Glauber dynamics of the Ising model with mixed couplings in a field on the stack of honeycomb layers

Every site of the stack of honeycomb layers (each site has 3 in-plane bonds and 2 interlayer bonds) has a spin + or −. A configuration's weight has a factor 6/5 per in-plane bond with equal spins, 1/2 per interlayer bond with equal spins and 3 per +. At rate 1 each site is redrawn given the rest. Bound the generator's least nonzero decay rate Δ, for all large periodic systems whose sides are multiples of 6 cells.

All bounds and ranges are rounded outwards (lower limits down, upper ones up). The percentage width comes from the printed bounds.

Dobrushin's bound. A one-site difference between two coupled copies heals at rate 1. It spreads to a neighbour no faster than its influence, the total variation by which it changes that neighbour's law. So Δ ≥ 1 − Σ influence. Throughout, outside neighbours are treated as independent, even if shared or adjacent, which only adds cases. A site's law, as one neighbour (the partner) changes, with one row for each value of its odds:
other neighbours | odds +:− without the partner | P(+) if the partner is +, − | influence (decimals rounded up)
in-plane bond (largest only):
in-plane ++, interlayer ++ | 27:25 | 162/287, 9/19 | 495/5453
in-plane ++, interlayer +− | 108:25 | 648/773, 18/23 | 990/17779
in-plane +−, interlayer ++ | 3:4 | 9/19, 5/13 | 22/247
in-plane +−, interlayer +− | 3:1 | 18/23, 5/7 | 11/161
in-plane +−, interlayer −− | 12:1 | 72/77, 10/11 | 2/77
in-plane −−, interlayer ++ | 25:48 | 5/13, 125/413 | 440/5369
in-plane −−, interlayer +− | 25:12 | 5/7, 125/197 | 110/1379
in-plane −−, interlayer −− | 25:3 | 10/11, 125/143 | 5/143
interlayer bond:
in-plane +++, interlayer + | 324:125 | 162/287, 648/773 | 0.2739
in-plane +++, interlayer − | 1296:125 | 648/773, 2592/2717 | 0.1158
in-plane ++−, interlayer + | 9:5 | 9/19, 18/23 | 135/437
in-plane ++−, interlayer − | 36:5 | 18/23, 72/77 | 270/1771
in-plane +−−, interlayer + | 5:4 | 5/13, 5/7 | 30/91
in-plane +−−, interlayer − | 5:1 | 5/7, 10/11 | 15/77
in-plane −−−, interlayer + | 125:144 | 125/413, 125/197 | 0.3319
in-plane −−−, interlayer − | 125:36 | 125/197, 125/143 | 0.2397
With the largest influences rounded up, 1 − (3·0.0908 + 2·0.3319) gives Δ ≥ 0.0638.

Pairs. Minus the generator is a sum H of projectors hₓ = 1 − (conditional average over site x), which commute unless adjacent, so H² ≥ H + Σ{h,h′} over bonds. Also {h,h′} ≥ −c(h + h′), with c the two sites' maximal correlation given the rest. The largest distinct values:
bond | their odds without each other | joint weights | c²
in-plane | 27:25, 27:25 | [[1458,1125], [1125,1250]] | 556875²/(2583·2375·2583·2375) = 0.00824
interlayer | 125:144, 125:144 | [[15625,36000], [36000,20736]] | 0.1101
So the largest c on each bond equals the largest influence, and this gains nothing on Dobrushin.

The coefficient of h may depend on the other sites, which h leaves alone. An exact check shows {h,h′} + ah + a′h′ ≥ 0 with these a, listed by the site's odds without its partner, for partner +, −:
interlayer bond: 324:125 → 0.224, 0.45; 1296:125 → 0.108, 0.271; 9:5 → 0.242, 0.457; 36:5 → 0.138, 0.338; 125:144 → 0.287, 0.37; 125:36 → 0.227, 0.354; 5:4 → 0.264, 0.419; 5:1 → 0.173, 0.367
in-plane bond: 27:25 → 0.111, 0.071; 108:25 → 0.074, 0.033; 432:25 → 0.08, −0.012; 3:4 → 0.113, 0.072; 12:1 → 0.059, 0.005; 25:48 → 0.108, 0.069; 25:12 → 0.09, 0.061; 25:3 → 0.038, 0.024; 3:1 → 0.077, 0.049
Over its bonds, a site's a add up, for example, to 2·0.224 + 3·0.111 = 0.781 amid in-plane +++, interlayer ++; 0.45 + 0.108 + 3·0.074 = 0.78 amid in-plane +++, interlayer +−; 2·0.242 + 0.071 + 2·0.113 = 0.781 amid in-plane ++−, interlayer ++; 0.457 + 0.138 + 0.033 + 2·0.077 = 0.782 amid in-plane ++−, interlayer +−; 2·0.264 + 2·0.072 + 0.108 = 0.78 amid in-plane +−−, interlayer ++; 0.419 + 0.173 + 0.09 + 2·0.049 = 0.78 amid in-plane +−−, interlayer +−; 0.37 + 0.227 + 3·0.061 = 0.78 amid in-plane −−−, interlayer +−. The largest possible sum is 0.782, so Δ ≥ 0.218.

Clusters. A semidefinite program shares the products in H² among the bonds and the connected sets of k sites, so that each set's Σb{h,h′} + Σah is ≥ 0 for every boundary. Then Δ ≥ 1 − Σa, summed over the sets that contain a site.
k | shapes | boundary cases | Δ ≥ (each a constant) | Δ ≥ (each a depends on the neighbours) | unknowns in the latter | seconds
2 | 2 | 81 | 0.0639 | 0.221 | 34 | 0.05
3 | 3 | 927 | 0.125 | 0.244 | 163 | 2
Without the positive products of non-neighbours, k = 3 gives 0.228.

Upper bound. Δ ≤ ⟨H²⟩/⟨H⟩ for any test function. Take Σεₓuₓ, with u = 1, −1 on +, − and ε changing sign across interlayer bonds only. With dₓ = hₓuₓ, the ratio is 1 + 2Σ_bonds Re(ε*ε′)⟨dd′⟩/Σ_sites |ε|²⟨d²⟩. Each average lies between its extremes over all boundary conditions of a surrounding patch:
patch | ⟨d²⟩ | ⟨dd′⟩ in-plane | ⟨dd′⟩ interlayer | Δ ≤
10 sites (0.01 s) | 0.543 to 0.909 | −0.0762 to −0.0252 | 0.121 to 0.244 | 0.651
14 sites (0.02 s) | 0.586 to 0.901 | −0.0753 to −0.0297 | 0.139 to 0.241 | 0.593
20 sites (0.7 s) | 0.615 to 0.854 | −0.0743 to −0.0349 | 0.15 to 0.237 | 0.527
Per cell, the last is 1 + (−6·0.0349 − 4·0.15)/(2·0.854). So 0.244 ≤ Δ ≤ 0.527, a width of 54% of the upper bound.